What the relaxed density matrices get wrong

Example 1: the aminoxyl radical, in 6-31G

The aminoxyl radical (H₂NO, SMILES N[O]). Its nuclei are fixed at these points, in Å:
N 0.543 0.043 0
O −0.733 −0.011 0
H3 1.033 −0.109 0.878
H4 1.033 −0.109 −0.878
We keep 13 electrons in 20 localized ROHF/6-31G orbitals of the doublet, and freeze 4 core electrons. Filled in Hartree–Fock: 1 = σ(N–O), 2 = π(N–O), 3 = σ(N–H3), 4 = σ(N–H4), 5 = s(O), 6 = pz(O). Half filled: 7 = π*(N–O). Empty: 8 = σ*(N–O), 9 = σ*(N–H3), 10 = σ*(N–H4). Outer (empty, and beyond the valence shells): 11–14 = s, px, py, pz on N; 15–18 = s, px, py, pz on O; 19 = s on H3; 20 = s on H4.

H is the Hamiltonian in these orbitals, defined by its integrals rounded to doubles, and E₀ is its lowest doublet energy, in this finite basis and not the continuum. Energies are in millihartree, measured from the Hartree–Fock energy, rounded to −130.33534 hartree. Hartree–Fock means the solution that our iterations reach, which need not be the lowest. Bounds are proved, rounding errors included, and other numbers are only computed. The bounds are rounded outwards, and the windows between them come from the printed numbers. A solve can stop short of its optimum, usually by under 0.1 millihartree, so two solves of the same program can differ slightly.

A lower bound L comes from a semidefinite program that writes H − L as a sum of squares, plus terms that vanish at this electron number and spin. The P, Q and G conditions supply the squares O†O in which O is a sum of terms a_p a_q (P), of terms a†_p a†_q (Q), or of terms a†_p a_q and a constant (G). The T2′ condition supplies (C + u)†(C + u) + (C + v)(C + v)†, whose three-body parts cancel. Here C is a sum of cubic terms a†_p a_q a_r, and u and v are sums of single annihilators. We take the state with S_z = S, and use the terms of T2′ that change S_z by ½. The dual program minimizes the energy over one- and two-electron density matrices that give the vanishing terms a zero mean and no allowed square a negative one. No real state need have these relaxed density matrices. A square's mean is a quadratic form in its coefficients, so each condition says that this form's matrix has no negative eigenvalue. To write it, we normal-order the terms with respect to Hartree–Fock, and count distinct products of spin-orbital operators as orthonormal.

An upper bound comes from a trial state, for which we try two or more choices of orbitals and starting point, suggested by a rough solve with T2′, and keep the most promising. Apart from the bound, we compute the state's second-order perturbation correction, from a random sample of its terms if there are too many to sum. After the rough solve, each solve starts near the trial state's density matrices or from an earlier solution, so a relaxed value that hardly affects the lower bound can stay too close to the trial state's.

A selected-CI trial state of about 1.7 million determinants in localized orbitals gives E₀ ≤ −236.7, and second-order perturbation theory would lower its energy by 0.34. In the tables of lower bounds, each row adds its own conditions to P, Q and G. Some rows restrict the index triples pqr of C, but not u and v. Occupied means filled or half filled in Hartree–Fock, and outer orbitals are the empty ones beyond the valence shells. Before the bound comes the lowest eigenvalue of the added matrix at the relaxed density matrices of P, Q and G, in thousandths. A negative eigenvalue is a violation, and any above −0.05 is shown as 0.
conditions | T2′ triples | lowest eigenvalue | E₀ ≥ | window
(a) P, Q and G alone | 0 | – | −293.7 | 57.0
(b) T2′ with p empty and q and r occupied, or the reverse | 1820 | −11.0 | −280.8 | 44.1
(c) T2′ with at least two indices occupied | 2254 | −20.9 | −260.8 | 24.1
(d) T2′ in full | 8000 | −27.2 | −238.7 | 2.0

To see how each relaxation gets below the truth, we compare its density matrices with the trial state's, which are themselves only approximate. Write H as its Hartree–Fock energy plus the Fock operator and the repulsion, both normal-ordered with respect to Hartree–Fock. The class (pq|rs) holds the repulsion's terms that move one electron from q to p and another from s to r, and their adjoints, where f is a filled spin orbital and e an empty one. These are their means.
part of H | trial state | (a) | (b) | (c) | (d)
Fock operator | 286.1 | 393.7 | 385.5 | 359.0 | 294.4
(fe|fe), double excitations | −457.6 | −569.4 | −540.3 | −502.8 | −462.3
(fe|ef), exchange between a hole and a particle | 99.3 | 131.4 | 131.7 | 119.3 | 100.4
(ff|ee), attraction between a hole and a particle | −274.3 | −655.9 | −602.6 | −429.2 | −285.4
(ff|ff), scattering of two holes | 67.9 | 231.8 | 205.7 | 123.9 | 70.8
(ee|ee), scattering of two particles | 67.9 | 217.5 | 191.3 | 119.3 | 70.9
(ff|fe), a hole making a particle–hole pair | −9.6 | −24.3 | −30.7 | −21.6 | −10.2
(ee|fe), a particle making a particle–hole pair | −16.5 | −18.6 | −21.3 | −28.7 | −17.3
total, before rounding | −236.8 | −293.7 | −280.7 | −260.8 | −238.7

The Fock operator charges for moving electrons. These are the changes in occupation from Hartree–Fock, in thousandths, for some of the orbitals.
orbital | trial state | (a) | (b) | (c) | (d)
1 σ(N–O) | −37 | −41 | −41 | −38 | −38
2 π(N–O) | −62 | −81 | −82 | −76 | −64
3 σ(N–H3) | −28 | −36 | −37 | −32 | −29
5 s(O) | −19 | −26 | −25 | −22 | −19
6 pz(O) | −25 | −58 | −58 | −50 | −27
7 π*(N–O) | 33 | 47 | 57 | 32 | 34
8 σ*(N–O) | 41 | 52 | 52 | 55 | 42
9 σ*(N–H3) | 26 | 40 | 39 | 36 | 27
11 outer s(N) | 3.0 | 5.5 | 5.0 | 4.7 | 3.2
12 outer px(N) | 4.0 | 7.7 | 6.8 | 6.7 | 4.2
15 outer s(O) | 8 | 12 | 11 | 10 | 9
16 outer px(O) | 5.8 | 8.4 | 8.1 | 7.4 | 5.9
19 outer s(H3) | 2.1 | 4.1 | 3.7 | 3.6 | 2.2

Next we sort the amplitudes ⟨a†_a↑ a†_b↓ a_j↓ a_i↑⟩ of the double excitations by their size in the trial state. The entries are the sums of their squares, in thousandths.
size (leaving out those under 0.0003) | number | trial state | (a) | (b) | (c) | (d)
over 0.03 | 9 | 29.2 | 40.1 | 36.1 | 32.9 | 29.6
0.01 to 0.03 | 83 | 25.6 | 45.0 | 43.8 | 32.7 | 26.2
0.003 to 0.01 | 409 | 13.0 | 37.8 | 25.4 | 19.0 | 13.4
0.001 to 0.003 | 1032 | 3.46 | 18.5 | 10.6 | 6.33 | 3.67
0.0003 to 0.001 | 1791 | 0.62 | 7.0 | 2.9 | 1.3 | 0.68

Last, in each class, some of the single means that P, Q and G get most wrong. Each is of a†_p↑ a†_r↓ a_s↓ a_q↑, normal-ordered and in thousandths, and comes after its coefficient (pq|rs) in H.

Double excitations:
p,q,r,s | (pq|rs) | trial state | (a) | (b) | (c) | (d)
2,16,5,7: π(N–O), outer px(O), s(O), π*(N–O) | −11 | 4.4 | 20.3 | 22.1 | 7.1 | 4.6
3,8,3,10: σ(N–H3), σ*(N–O), σ(N–H3), σ*(N–H4) | −17 | 6.0 | 23.8 | 13.0 | 9.9 | 6.3
4,10,4,10: σ(N–H4), σ*(N–H4), σ(N–H4), σ*(N–H4) | 169 | −77.5 | −95.3 | −87.3 | −82.5 | −77.8
5,8,5,8: s(O), σ*(N–O), s(O), σ*(N–O) | 58 | −24.3 | −40.2 | −39.6 | −33.8 | −24.8
5,15,5,8: s(O), outer s(O), s(O), σ*(N–O) | −19 | 7.6 | 27.3 | 16.6 | 10.4 | 7.8
6,10,2,7: pz(O), σ*(N–H4), π(N–O), π*(N–O) | −22 | 21.7 | 41.4 | 39.6 | 27.8 | 22.4

Exchange between a hole and a particle:
p,q,r,s | (pq|rs) | trial state | (a) | (b) | (c) | (d)
1,8,10,6: σ(N–O), σ*(N–O), σ*(N–H4), pz(O) | −27 | −3.1 | −5.5 | −5.7 | −3.9 | −3.2
4,8,7,2: σ(N–H4), σ*(N–O), π*(N–O), π(N–O) | −14 | −1.4 | −3.9 | −3.6 | −2.8 | −1.4

Attraction between a hole and a particle:
p,q,r,s | (pq|rs) | trial state | (a) | (b) | (c) | (d)
3,3,7,7: σ(N–H3), σ(N–H3), π*(N–O), π*(N–O) | 366 | −1.4 | −9.5 | −9.2 | −3.3 | −1.5
8,8,2,2: σ*(N–O), σ*(N–O), π(N–O), π(N–O) | 561 | −8.7 | −16.6 | −14.5 | −12.5 | −9.3
8,8,3,3: σ*(N–O), σ*(N–O), σ(N–H3), σ(N–H3) | 484 | −1.2 | −8.7 | −6.4 | −3.5 | −1.2

Scattering of two holes:
p,q,r,s | (pq|rs) | trial state | (a) | (b) | (c) | (d)
2,2,6,6: π(N–O), π(N–O), pz(O), pz(O) | 423 | 0.5 | 10.6 | 9.2 | 5.6 | 0.6
3,3,2,2: σ(N–H3), σ(N–H3), π(N–O), π(N–O) | 509 | 2.3 | 8.2 | 7.5 | 4.4 | 2.4
3,3,3,3: σ(N–H3), σ(N–H3), σ(N–H3), σ(N–H3) | 771 | 7.9 | 14.3 | 12.5 | 9.6 | 8.0
4,4,6,6: σ(N–H4), σ(N–H4), pz(O), pz(O) | 311 | 0.5 | 8.4 | 7.9 | 2.5 | 0.6

Scattering of two particles:
p,q,r,s | (pq|rs) | trial state | (a) | (b) | (c) | (d)
8,8,7,7: σ*(N–O), σ*(N–O), π*(N–O), π*(N–O) | 603 | 8.7 | 17.5 | 17.4 | 13.6 | 9.1
9,9,7,7: σ*(N–H3), σ*(N–H3), π*(N–O), π*(N–O) | 343 | 2.3 | 12.2 | 13.3 | 6.0 | 2.6
9,9,8,8: σ*(N–H3), σ*(N–H3), σ*(N–O), σ*(N–O) | 452 | 1.0 | 8.2 | 5.4 | 2.6 | 1.1
9,9,10,10: σ*(N–H3), σ*(N–H3), σ*(N–H4), σ*(N–H4) | 414 | 0.7 | 5.9 | 3.6 | 1.9 | 0.8

A hole making a particle–hole pair:
p,q,r,s | (pq|rs) | trial state | (a) | (b) | (c) | (d)
2,8,1,2: π(N–O), σ*(N–O), σ(N–O), π(N–O) | 17 | −2.8 | −6.5 | −8.2 | −4.3 | −2.9
2,7,2,7: π(N–O), π*(N–O), π(N–O), π*(N–O) | 133 | 0.1 | −3.5 | −2.7 | −4.3 | 0.0
2,9,3,2: π(N–O), σ*(N–H3), σ(N–H3), π(N–O) | 23 | −2.9 | −6.6 | −8.8 | −4.5 | −3.0

A particle making a particle–hole pair:
p,q,r,s | (pq|rs) | trial state | (a) | (b) | (c) | (d)
5,17,7,15: s(O), outer py(O), π*(N–O), outer s(O) | −32 | 1.2 | 3.8 | 2.9 | 1.7 | 1.3
6,10,7,7: pz(O), σ*(N–H4), π*(N–O), π*(N–O) | 33 | −3.0 | −6.1 | −6.0 | −4.2 | −3.1
7,8,7,8: π*(N–O), σ*(N–O), π*(N–O), σ*(N–O) | 34 | −0.2 | −2.9 | −2.4 | −0.4 | −0.4

With P, Q and G alone, 15 of the 25 errors here that have a nonzero coefficient lower the energy. Over whole classes, that relaxation's errors are 107.6 in the Fock operator, −111.8 in the double excitations, 32.1 in the exchange, −381.6 + 163.9 + 149.6 = −68.1 in the attraction and scattering together, and −14.7 − 2.1 = −16.8 in the last two classes.

Example 2: Ni(NO)O⁺ with its Ni–O4 bond stretched to 3.80 Å (triplet), in the valence orbitals of 6-31G

The definitions and methods carry over from above, with every symbol now referring to this example.

Ni(NO)O⁺, linear at the metal, with its Ni–O4 bond stretched from 1.58 to 3.80 Å. Its nuclei are fixed at these points, in Å:
Ni 0 0 −0.061
N 0 0 1.549
O3 0 0 2.719
O4 0 0 −3.861
We keep 26 electrons in 18 localized ROHF/6-31G valence orbitals of the triplet, freeze 24 core electrons and leave out everything beyond the span of the intrinsic atomic orbitals (built on a minimal ANO-RCC basis, with no 4p shell on Ni). Filled in Hartree–Fock: 1 = d(Ni), 2 = dπ(Ni), 3 = dx²−y²(Ni), 4 = d′(Ni), 5 = π(Ni–N), 6 = sp(N), 7 = σ(N–O3), 8 = π(N–O3), 9 = sp(O3), 10 = p(O3), 11 = s(O4), 12 = pz(O4). Half filled: 13 = p(O4), 14 = p′(O4). Empty: 15 = s(Ni), 16 = π*(Ni–N), 17 = σ*(N–O3), 18 = π*(N–O3).

H is the Hamiltonian in these orbitals, defined by its integrals rounded to doubles, and E₀ is its lowest triplet energy, in this finite basis and not the continuum. Energies are in millihartree, measured from the Hartree–Fock energy, rounded to −1710.12987 hartree.

A selected-CI trial state of about 400,000 determinants in natural orbitals gives E₀ ≤ −266.8, and second-order perturbation theory would lower its energy by less than 0.01. Occupied means filled or half filled in Hartree–Fock.
conditions | T2′ triples | lowest eigenvalue | E₀ ≥ | window
(a) P, Q and G alone | 0 | – | −325.1 | 58.3
(b) T2′ with at least two indices occupied | 5096 | −36.3 | −301.4 | 34.6
(c) T2′ with q or r occupied | 5544 | −45.7 | −291.0 | 24.2
(d) T2′ in full | 5832 | −56.7 | −283.6 | 16.8

part of H | trial state | (a) | (b) | (c) | (d)
Fock operator | 736.4 | 912.8 | 875.7 | 856.1 | 811.7
(fe|fe), double excitations | −308.3 | −363.4 | −323.5 | −315.2 | −307.0
(fe|ef), exchange between a hole and a particle | 215.1 | 269.6 | 250.9 | 234.0 | 226.8
(ff|ee), attraction between a hole and a particle | −1093.1 | −1540.3 | −1385.9 | −1358.1 | −1274.2
(ff|ff), scattering of two holes | 264.2 | 416.5 | 347.1 | 332.0 | 305.0
(ee|ee), scattering of two particles | 255.7 | 383.4 | 329.4 | 322.5 | 308.2
(ff|fe), a hole making a particle–hole pair | −208.7 | −255.0 | −241.2 | −230.8 | −223.6
(ee|fe), a particle making a particle–hole pair | −128.2 | −148.7 | −153.7 | −131.4 | −131.2
total, before rounding | −266.9 | −325.2 | −301.2 | −290.9 | −284.2
A total can fall slightly below its proved lower bound, as the relaxed density matrices aren't fully converged.

These are the changes in occupation from Hartree–Fock, in thousandths.
orbital | trial state | (a) | (b) | (c) | (d)
1 d(Ni) | −41 | −54 | −50 | −44 | −31
2 dπ(Ni) | −389 | −438 | −436 | −438 | −448
3 dx²−y²(Ni) | −7 | −19 | −21 | −22 | −12
4 d′(Ni) | −24 | −42 | −46 | −40 | −23
5 π(Ni–N) | −258 | −295 | −300 | −296 | −290
6 sp(N) | −15 | −27 | −21 | −17 | −16
7 σ(N–O3) | −23 | −27 | −24 | −24 | −23
8 π(N–O3) | −64 | −74 | −67 | −64 | −65
9 sp(O3) | −7 | −11 | −8 | −8 | −7
10 p(O3) | −268 | −303 | −299 | −298 | −293
11 s(O4) | 0.0 | −0.1 | 0.0 | 0.0 | 0.0
12 pz(O4) | 0 | −23 | −7 | −4 | −1
13 p(O4) | 0 | 11 | 1 | 1 | 0
14 p′(O4) | 0 | 11 | 1 | 1 | 0
15 s(Ni) | 71 | 107 | 91 | 73 | 54
16 π*(Ni–N) | 535 | 618 | 627 | 624 | 598
17 σ*(N–O3) | 32 | 38 | 39 | 36 | 33
18 π*(N–O3) | 459 | 530 | 519 | 520 | 523

Next we sort the amplitudes ⟨a†_a↑ a†_b↓ a_j↓ a_i↑⟩ of the double excitations by their size in the trial state.
size (leaving out those under 0.0003) | number | trial state | (a) | (b) | (c) | (d)
over 0.03 | 18 | 118 | 143 | 116 | 116 | 121
0.01 to 0.03 | 50 | 14.0 | 29.7 | 19.5 | 15.2 | 12.8
0.003 to 0.01 | 128 | 4.26 | 17.9 | 8.04 | 6.43 | 4.64
0.001 to 0.003 | 86 | 0.30 | 3.9 | 1.1 | 0.76 | 0.37
0.0003 to 0.001 | 109 | 0.041 | 0.92 | 0.14 | 0.093 | 0.054

Last, in each class, some of the single means that P, Q and G get most wrong.

Double excitations:
p,q,r,s | (pq|rs) | trial state | (a) | (b) | (c) | (d)
5,16,5,16: π(Ni–N), π*(Ni–N), π(Ni–N), π*(Ni–N) | 157 | −72.6 | −95.5 | −87.5 | −83.7 | −83.3
7,15,6,15: σ(N–O3), s(Ni), sp(N), s(Ni) | −5 | 4.2 | 25.3 | 10.4 | 8.3 | 5.5
8,15,12,14: π(N–O3), s(Ni), pz(O4), p′(O4) | 0 | 0.0 | −18.4 | −0.5 | −0.3 | −0.1
15,1,15,1: s(Ni), d(Ni), s(Ni), d(Ni) | 16 | −21.0 | −41.0 | −31.9 | −26.7 | −20.6
15,6,15,6: s(Ni), sp(N), s(Ni), sp(N) | 37 | −20.7 | −47.0 | −32.2 | −26.8 | −24.3
17,6,17,6: σ*(N–O3), sp(N), σ*(N–O3), sp(N) | 40 | −13.8 | −31.9 | −18.0 | −15.7 | −14.5
17,8,17,8: σ*(N–O3), π(N–O3), σ*(N–O3), π(N–O3) | 32 | −13.8 | −35.0 | −15.3 | −16.0 | −14.6
18,2,18,2: π*(N–O3), dπ(Ni), π*(N–O3), dπ(Ni) | 19 | −20.5 | −42.8 | −39.2 | −19.3 | −20.4

Exchange between a hole and a particle:
p,q,r,s | (pq|rs) | trial state | (a) | (b) | (c) | (d)
2,16,16,2: dπ(Ni), π*(Ni–N), π*(Ni–N), dπ(Ni) | 29 | −17.9 | −36.5 | −23.7 | −18.7 | −19.3
16,10,2,18: π*(Ni–N), p(O3), dπ(Ni), π*(N–O3) | 22 | −19.6 | −2.4 | −3.8 | −14.8 | −16.5
18,2,5,16: π*(N–O3), dπ(Ni), π(Ni–N), π*(Ni–N) | −44 | 4.9 | −15.7 | −9.5 | 0.4 | 1.9

Attraction between a hole and a particle:
p,q,r,s | (pq|rs) | trial state | (a) | (b) | (c) | (d)
15,15,5,5: s(Ni), s(Ni), π(Ni–N), π(Ni–N) | 293 | −9.1 | −25.9 | −20.9 | −12.7 | −6.2
15,15,12,12: s(Ni), s(Ni), pz(O4), pz(O4) | 150 | −0.1 | −18.5 | −2.2 | −1.2 | −0.2
16,16,2,2: π*(Ni–N), π*(Ni–N), dπ(Ni), dπ(Ni) | 762 | −87.1 | −114.0 | −110.4 | −108.7 | −111.8

Scattering of two holes:
p,q,r,s | (pq|rs) | trial state | (a) | (b) | (c) | (d)
2,2,10,10: dπ(Ni), dπ(Ni), p(O3), p(O3) | 221 | 45.0 | 59.9 | 56.0 | 56.7 | 55.9
5,5,2,2: π(Ni–N), π(Ni–N), dπ(Ni), dπ(Ni) | 433 | 43.3 | 56.0 | 58.0 | 58.6 | 59.0

Scattering of two particles:
p,q,r,s | (pq|rs) | trial state | (a) | (b) | (c) | (d)
15,15,16,16: s(Ni), s(Ni), π*(Ni–N), π*(Ni–N) | 349 | 16.9 | 41.4 | 32.7 | 25.3 | 13.2
18,18,16,16: π*(N–O3), π*(N–O3), π*(Ni–N), π*(Ni–N) | 358 | 101.6 | 133.4 | 127.0 | 133.5 | 130.4

A hole making a particle–hole pair:
p,q,r,s | (pq|rs) | trial state | (a) | (b) | (c) | (d)
2,18,2,2: dπ(Ni), π*(N–O3), dπ(Ni), dπ(Ni) | −99 | 2.1 | 20.5 | 13.6 | 6.7 | 6.8
5,5,5,16: π(Ni–N), π(Ni–N), π(Ni–N), π*(Ni–N) | −69 | 10.7 | 25.6 | 22.0 | 19.7 | 19.5
10,10,10,16: p(O3), p(O3), p(O3), π*(Ni–N) | 121 | −6.6 | −17.0 | −11.2 | −9.4 | −9.1

A particle making a particle–hole pair:
p,q,r,s | (pq|rs) | trial state | (a) | (b) | (c) | (d)
5,16,16,16: π(Ni–N), π*(Ni–N), π*(Ni–N), π*(Ni–N) | 139 | 3.4 | −9.1 | −13.8 | −4.0 | −7.2
13,18,18,13: p(O4), π*(N–O3), π*(N–O3), p(O4) | 0 | 0.0 | 16.2 | 12.1 | 7.9 | 1.0
14,18,18,14: p′(O4), π*(N–O3), π*(N–O3), p′(O4) | 0 | 0.0 | 15.5 | 12.1 | 7.8 | 1.0

With P, Q and G alone, 15 of the 21 errors here that have a nonzero coefficient lower the energy. Over whole classes, that relaxation's errors are 176.4 in the Fock operator, −55.1 in the double excitations, 54.5 in the exchange, −447.2 + 152.3 + 127.7 = −167.2 in the attraction and scattering together, and −46.3 − 20.5 = −66.8 in the last two classes.